Be₃He¹³⁺ as an irregular planar cluster: a two-sided bound from Temple's inequality, with the next level bounded by Sturmians

An electron moves around these fixed nuclei, with positions (x, y, z) in bohr:
  1: charge 2 at (−0.45, 0, 0)
  2: charge 4 at (−0.1, −0.17, 0)
  3: charge 4 at (−0.08, 0.19, 0)
  4: charge 4 at (0.23, −0.02, 0)
E is the ground-state energy. In atomic units, without the constant repulsion between the nuclei, H = −∇²/2 + V, where V is the sum over the nuclei of −(charge)/(distance from the nucleus). Write Δ for ∇².
A variational calculation with many Gaussians gives E ≈ −37.599 (computed). It guides the search, but the proof does not rely on it. The task is to bound E from both sides, without a basis set. Proved bounds are rounded outwards at each step, and the window comes from the printed bounds.

Let E₁ be the next level among states that are even in z, as the lowest one is. On these states (H − E)(H − E₁) ≥ 0, as no level lies between. For a trial state with mean ⟨H⟩ < E₁ and variance σ² = ⟨H²⟩ − ⟨H⟩², that gives
  ⟨H⟩ − σ²/(E₁ − ⟨H⟩) ≤ E ≤ ⟨H⟩ (Temple's inequality).
E₁ may be replaced by a proved lower bound that is still above ⟨H⟩, but not by a variational estimate, which is too high. So first bound E₁ from below.

Let T = (k² − ∇²)/2. By the Birman–Schwinger principle, H has as many levels below −k²/2 as −kT⁻¹V has eigenvalues above k. For one nucleus of charge Z, that operator's eigenvalues are Z/n, and its eigenfunctions are the Sturmians of shell n, which are hydrogen-like orbitals that all have the exponent k. Keep the shells n ≤ N on each nucleus, and raise its other eigenvalues to Z/(N + 1). In the inner product ⟨f|T|g⟩, that gives
  −kT⁻¹V ≤ C + F,
where the number C is the sum of Z/(N + 1) over the nuclei, and F is the sum of Z(1/n − 1/(N + 1)) times the projection on each shell that is kept. F has finite rank, so its eigenvalues are those of a small matrix of the Sturmians' overlaps. These are polynomials times exponentials, such as (1 + kR) exp(−kR) for two 1s Sturmians a distance R apart. If C plus F's second largest eigenvalue on these states is at most k, then E₁ ≥ −k²/2. Here are the smallest such k, rounded up, as shells are added:
  N | size of the matrix | C | k | F's two largest eigenvalues | −k²/2, rounded down
  1 | 4 | 7.000 | 8.7 | 2.728, 1.691 | −37.9
  2 | 16 | 4.667 | 7.25 | 4.825, 2.580 | −26.3
  3 | 40 | 3.500 | 6.96 | 6.053, 3.457 | −24.3
At k = 6.96, the condition was verified in interval arithmetic, which proves E₁ ≥ −24.3.

Terms that are alike share a coefficient, and are written as sums:
  Σ is over all the nuclei
  Σ_A is over nucleus 1
  Σ_B is over nucleus 2
  Σ_C is over nucleus 3
  Σ_D is over nucleus 4
  Σ_K is over the pair (2, 3), 0.36 apart
  Σ_M is over the pair (3, 4), 0.37 apart
  Σ_N is over the pair (1, 2), 0.39 apart
  Σ_O is over the pair (1, 3), 0.42 apart
  Σ_T is over the triple (2, 3, 4)
Inside a sum, a, b and d are the electron's distances from the first, second and third nucleus. So |∇a| = 1 and Δa = 2/a, and c = ∇a·∇b is the cosine of the angle between the directions to the two nuclei. Also r² = x² + y² + z².

Now take ψ = P, with P a combination of Slater-like functions, so that Hψ = VP − ΔP/2. The variance is the mean square of Hψ/ψ − ⟨H⟩, the deviation of the local energy. The tables of regions show where that is large, but do not steer the search. Each round scans a fixed list of functions, with exponents and constants sized from the variational calculation, skipping any that are nearly combinations of those in use. Of the candidates that do not raise ⟨H⟩ too far, it keeps the one that gives the least σ². The others shown are sampled afterwards, favouring a low σ² or ⟨H⟩ but leaving out near-ties with the one kept. These rounds are only computed, and the last state is then treated rigorously.

Using the computed E, draw an exponent at random near 0.9√(−2E), and round it. Start with equal orbitals on all the nuclei, P = Σ(exp(−7.4a)).
Then ⟨H⟩ ≈ −34.4 and σ² ≈ 390. Temple's correction is about 390/10 ≈ 39.

Round 1. The variance comes from these regions:
  region | probability | share of σ² | mean deviation there
  within 0.1 of nucleus 1 | 3% | 52% | 60
  within 0.1 of nucleus 2 | 4% | 9% | 12
  within 0.1 of nucleus 3 | 4% | 9% | 14
  within 0.1 of nucleus 4 | 4% | 12% | 21
  in between | 84% | 18% | −4
  over 0.5 from every nucleus | 1% | under 0.5% | −0.6
Some of the candidates have these Laplacians:
  f = Σ_K((a + b)² exp(−3.7a − 3.7b)), Δf = Σ_K((4(a + b)/a − 7.4(a + b)²/a + 4(a + b)/b − 7.4(a + b)²/b + 4(1 + c) − 29.6(1 + c)(a + b) + 27.38(1 + c)(a + b)²) exp(−3.7a − 3.7b)).
  f = Σ_C(exp(−20a)), Δf = Σ_C((400 − 40/a) exp(−20a)).
  f = exp(−10√(0.2 + r²)), Δf = (100r²/(0.2 + r²) + 10r²/((0.2 + r²)√(0.2 + r²)) − 30/√(0.2 + r²)) exp(−10√(0.2 + r²)).
With the coefficients that minimize σ² for each of the 90 candidates, the results include:
  function | its coefficient | ⟨H⟩ | σ²
  Σ_K((a + b)² exp(−3.7a − 3.7b)) | 14 | −33.16 | 112
  Σ_C(exp(−20a)) | −0.21 | −34.46 | 359
  exp(−10√(0.2 + r²)) | 130 | −37.17 | 48.9
  Σ_T(exp(−2.5a − 2.5b − 2.5d)) | 16 | −37.35 | 20.5
Keep Σ_T(exp(−2.5a − 2.5b − 2.5d)). Rounded, P = Σ(exp(−7.4a)) + 16 Σ_T(exp(−2.5a − 2.5b − 2.5d)).
Then ⟨H⟩ ≈ −37.4 and σ² ≈ 21. Temple's correction is about 21/13 ≈ 1.6.

Round 2. The variance comes from these regions:
  region | probability | share of σ² | mean deviation there
  within 0.1 of nucleus 1 | 1% | 41% | 26
  within 0.1 of nucleus 2 | 4% | 9% | −5
  within 0.1 of nucleus 3 | 3% | 7% | −4
  within 0.1 of nucleus 4 | 3% | 3% | −1.7
  in between | 88% | 40% | 0.3
  over 0.5 from every nucleus | 1% | under 0.5% | 2.1
Some of the candidates have these Laplacians:
  f = Σ_D(a³ exp(−7.4a)), Δf = Σ_D((12a − 59.2a² + 54.76a³) exp(−7.4a)).
  f = Σ_D(a² exp(−20a)), Δf = Σ_D((6 − 120a + 400a²) exp(−20a)).
  f = Σ_O(b exp(−7.4a)), Δf = Σ_O((2/b − 14.8b/a + 54.76b − 14.8c) exp(−7.4a)).
  f = Σ_A(exp(−20a)), Δf = Σ_A((400 − 40/a) exp(−20a)).
  f = Σ_O(exp(−7.4b)/(0.2 + a)), Δf = Σ_O((−14.8/(b(0.2 + a)) + 54.76/(0.2 + a) − 2/(a(0.2 + a)²) + 14.8c/(0.2 + a)² + 2/(0.2 + a)³) exp(−7.4b)).
  f = Σ_N((a² − b²) exp(−10a)), Δf = Σ_N((−60a + 20b²/a + 100a² − 100b² + 40bc) exp(−10a)).
With the coefficients that minimize σ² for each of the 89 candidates, the results include:
  function | its coefficient | ⟨H⟩ | σ²
  Σ_D(a³ exp(−7.4a)) | no gain (meaning under about 1%)
  Σ_D(a² exp(−20a)) | −27 | −37.36 | 20.3
  Σ_O(b exp(−7.4a)) | −1.8 | −37.42 | 5.83
  Σ_A(exp(−20a)) | −0.36 | −37.40 | 11.1
  Σ_O(exp(−7.4b)/(0.2 + a)) | 0.51 | −37.40 | 17.7
  Σ_N((a² − b²) exp(−10a)) | 3.9 | −37.49 | 6.26
Keep Σ_O(b exp(−7.4a)). Rounded, P = Σ(exp(−7.4a)) + 10 Σ_T(exp(−2.5a − 2.5b − 2.5d)) − 1.8 Σ_O(b exp(−7.4a)).
Then ⟨H⟩ ≈ −37.42 and σ² ≈ 5.9. Temple's correction is about 5.9/13 ≈ 0.45.

Round 3. The variance comes from these regions:
  region | probability | share of σ² | mean deviation there
  within 0.1 of nucleus 1 | under 0.5% | 9% | 6
  within 0.1 of nucleus 2 | 4% | 4% | −1.5
  within 0.1 of nucleus 3 | 4% | 2% | −0.8
  within 0.1 of nucleus 4 | 4% | 4% | 1.6
  in between | 87% | 80% | within ±0.05
  over 0.5 from every nucleus | 1% | 1% | 1.8
Some of the candidates have these Laplacians:
  f = r² exp(−7.4√(0.2 + r²)), Δf = (6 + 54.76r⁴/(0.2 + r²) + 7.4r⁴/((0.2 + r²)√(0.2 + r²)) − 51.8r²/√(0.2 + r²)) exp(−7.4√(0.2 + r²)).
  f = Σ_K(ab exp(−10a − 10b)), Δf = Σ_K((2a/b + 2b/a − 20a(2 + c) − 20b(2 + c) + 2c + 200ab(1 + c)) exp(−10a − 10b)).
  f = Σ_N((a + b) exp(−3.7a − 3.7b)), Δf = Σ_N((2/a − 7.4(a + b)/a + 2/b − 7.4(a + b)/b − 14.8(1 + c) + 27.38(1 + c)(a + b)) exp(−3.7a − 3.7b)).
  f = x² exp(−10√(0.05 + r²)), Δf = (2 + 100r²x²/(0.05 + r²) + 10r²x²/((0.05 + r²)√(0.05 + r²)) − 70x²/√(0.05 + r²)) exp(−10√(0.05 + r²)).
  f = Σ_N((a − b)² exp(−3.7a − 3.7b)), Δf = Σ_N((4(a − b)/a − 7.4(a − b)²/a − 4(a − b)/b − 7.4(a − b)²/b + 4(1 − c) + 27.38(1 + c)(a − b)²) exp(−3.7a − 3.7b)).
With the coefficients that minimize σ² for each of the 88 candidates, the results include:
  function | its coefficient | ⟨H⟩ | σ²
  r² exp(−7.4√(0.2 + r²)) | 8.0 | −37.421 | 5.60
  Σ_K(ab exp(−10a − 10b)) | 48 | −37.425 | 5.67
  Σ_N((a + b) exp(−3.7a − 3.7b)) | 2.2 | −37.529 | 3.65
  x² exp(−10√(0.05 + r²)) | 45 | −37.438 | 4.54
  Σ_N((a − b)² exp(−3.7a − 3.7b)) | −3.6 | −37.444 | 5.25
Keep Σ_N((a + b) exp(−3.7a − 3.7b)). Rounded, P = Σ(exp(−7.4a)) + 8 Σ_T(exp(−2.5a − 2.5b − 2.5d)) − 2 Σ_O(b exp(−7.4a)) + 2 Σ_N((a + b) exp(−3.7a − 3.7b)).
Then ⟨H⟩ ≈ −37.53 and σ² ≈ 3.7. Temple's correction is about 3.7/13 ≈ 0.28.

Round 4. The variance comes from these regions:
  region | probability | share of σ² | mean deviation there
  within 0.1 of nucleus 1 | under 0.5% | 10% | 4
  within 0.1 of nucleus 2 | 4% | 6% | −1.7
  within 0.1 of nucleus 3 | 4% | 5% | −1.1
  within 0.1 of nucleus 4 | 3% | 13% | 2.1
  in between | 87% | 62% | within ±0.05
  over 0.5 from every nucleus | 2% | 4% | 3.1
Some of the candidates have these Laplacians:
  f = Σ_O(exp(−3.7a − 7.4b)), Δf = Σ_O((−7.4/a − 14.8/b + 13.69(5 + 4c)) exp(−3.7a − 7.4b)).
  f = Σ_C(a exp(−20a)), Δf = Σ_C((2/a − 80 + 400a) exp(−20a)).
  f = Σ_K(exp(−3.7a − 3.7b)), Δf = Σ_K((−7.4/a − 7.4/b + 27.38(1 + c)) exp(−3.7a − 3.7b)).
  f = Σ_A(a³ exp(−7.4a)), Δf = Σ_A((12a − 59.2a² + 54.76a³) exp(−7.4a)).
  f = Σ_M(exp(−3.7a − 7.4b)), Δf = Σ_M((−7.4/a − 14.8/b + 13.69(5 + 4c)) exp(−3.7a − 7.4b)).
  f = y exp(−7.4√(0.2 + r²))/(0.2 + r²), Δf = (−37y/((0.2 + r²)√(0.2 + r²)) − 10y/(0.2 + r²)² + 54.76r²y/(0.2 + r²)² + 37r²y/((0.2 + r²)²√(0.2 + r²)) + 8r²y/(0.2 + r²)³) exp(−7.4√(0.2 + r²)).
With the coefficients that minimize σ² for each of the 87 candidates, the results include:
  function | its coefficient | ⟨H⟩ | σ²
  Σ_O(exp(−3.7a − 7.4b)) | 0.35 | −37.535 | 3.57
  Σ_C(a exp(−20a)) | 0.71 | −37.531 | 3.53
  Σ_K(exp(−3.7a − 3.7b)) | 1.7 | −37.568 | 2.44
  Σ_A(a³ exp(−7.4a)) | −2.6 | −37.535 | 3.57
  Σ_M(exp(−3.7a − 7.4b)) | −0.66 | −37.542 | 3.16
  y exp(−7.4√(0.2 + r²))/(0.2 + r²) | no gain
Keep Σ_K(exp(−3.7a − 3.7b)). Rounded, P = Σ(exp(−7.4a)) + 7 Σ_T(exp(−2.5a − 2.5b − 2.5d)) − 2 Σ_O(b exp(−7.4a)) + 2.1 Σ_N((a + b) exp(−3.7a − 3.7b)) + 1.7 Σ_K(exp(−3.7a − 3.7b)).
Then ⟨H⟩ ≈ −37.57 and σ² ≈ 2.5. Temple's correction is about 2.5/13 ≈ 0.19.

Round 5. The variance comes from these regions:
  region | probability | share of σ² | mean deviation there
  within 0.1 of nucleus 1 | under 0.5% | 11% | 2
  within 0.1 of nucleus 2 | 4% | 5% | −0.5
  within 0.1 of nucleus 3 | 4% | 8% | 0.2
  within 0.1 of nucleus 4 | 3% | 5% | −0.3
  in between | 87% | 64% | within ±0.05
  over 0.5 from every nucleus | 2% | 7% | 3.2
Some of the candidates have these Laplacians:
  f = Σ_O(exp(−3.7a − 3.7b)), Δf = Σ_O((−7.4/a − 7.4/b + 27.38(1 + c)) exp(−3.7a − 3.7b)).
  f = Σ_K(ab exp(−3.7a − 3.7b)), Δf = Σ_K((2a/b + 2b/a − 7.4a(2 + c) − 7.4b(2 + c) + 2c + 27.38ab(1 + c)) exp(−3.7a − 3.7b)).
  f = exp(−10√(0.05 + r²)), Δf = (100r²/(0.05 + r²) + 10r²/((0.05 + r²)√(0.05 + r²)) − 30/√(0.05 + r²)) exp(−10√(0.05 + r²)).
  f = Σ_B(a² exp(−7.4a)), Δf = Σ_B((6 − 44.4a + 54.76a²) exp(−7.4a)).
  f = Σ_D(a exp(−10a)), Δf = Σ_D((2/a − 40 + 100a) exp(−10a)).
With the coefficients that minimize σ² for each of the 86 candidates, the results include:
  function | its coefficient | ⟨H⟩ | σ²
  Σ_O(exp(−3.7a − 3.7b)) | no gain
  Σ_C(exp(−20a)) | −0.036 | −37.569 | 2.34
  Σ_K(ab exp(−3.7a − 3.7b)) | −2.5 | −37.572 | 2.37
  exp(−10√(0.05 + r²)) | −3.6 | −37.567 | 1.92
  Σ_B(a² exp(−7.4a)) | −4.0 | −37.577 | 2.13
  Σ_D(a exp(−10a)) | 0.58 | −37.568 | 2.31
Keep exp(−10√(0.05 + r²)). Rounded, P = Σ(exp(−7.4a)) + 11 Σ_T(exp(−2.5a − 2.5b − 2.5d)) − 1.9 Σ_O(b exp(−7.4a)) + 1.9 Σ_N((a + b) exp(−3.7a − 3.7b)) + 2 Σ_K(exp(−3.7a − 3.7b)) − 3.6 exp(−10√(0.05 + r²)).
Then ⟨H⟩ ≈ −37.56 and σ² ≈ 2.0. Temple's correction is about 2.0/13 ≈ 0.15.

Round 6. The variance comes from these regions:
  region | probability | share of σ² | mean deviation there
  within 0.1 of nucleus 1 | under 0.5% | 8% | 1
  within 0.1 of nucleus 2 | 4% | 10% | −0.8
  within 0.1 of nucleus 3 | 4% | 9% | −0.1
  within 0.1 of nucleus 4 | 3% | 2% | −0.7
  in between | 87% | 62% | within ±0.05
  over 0.5 from every nucleus | 2% | 9% | 3.4
Some of the candidates have these Laplacians:
  f = Σ_N(exp(−7.4b)/(1 + a)), Δf = Σ_N((−14.8/(b(1 + a)) + 54.76/(1 + a) − 2/(a(1 + a)²) + 14.8c/(1 + a)² + 2/(1 + a)³) exp(−7.4b)).
With the coefficients that minimize σ² for each of the 85 candidates, the results include:
  function | its coefficient | ⟨H⟩ | σ²
  r² exp(−7.4√(0.2 + r²)) | −19 | −37.585 | 1.42
  Σ_T((a + b + d) exp(−2.5a − 2.5b − 2.5d)) | no gain
  Σ_C(exp(−20a)) | −0.038 | −37.568 | 1.84
  Σ_N(exp(−7.4b)/(1 + a)) | 0.12 | −37.567 | 1.88
Keep r² exp(−7.4√(0.2 + r²)). Rounded, P = Σ(exp(−7.4a)) + 11 Σ_T(exp(−2.5a − 2.5b − 2.5d)) − 1.9 Σ_O(b exp(−7.4a)) + 3 Σ_N((a + b) exp(−3.7a − 3.7b)) + 2.2 Σ_K(exp(−3.7a − 3.7b)) − 4.9 exp(−10√(0.05 + r²)) − 20r² exp(−7.4√(0.2 + r²)).
Then ⟨H⟩ ≈ −37.58 and σ² ≈ 1.5. Temple's correction is about 1.5/13 ≈ 0.12.
One more round still finds a gain, but only six rounds were planned, so stop here.

For the last state kept, integration with interval arithmetic on boxes, with separate bounds at the nuclei and far away, gives −37.592 ≤ ⟨H⟩ ≤ −37.575 and σ² ≤ 1.48. Temple's correction is at most 1.48/13.2 ≤ 0.113, which proves −37.705 ≤ E ≤ −37.575, a window of 0.13.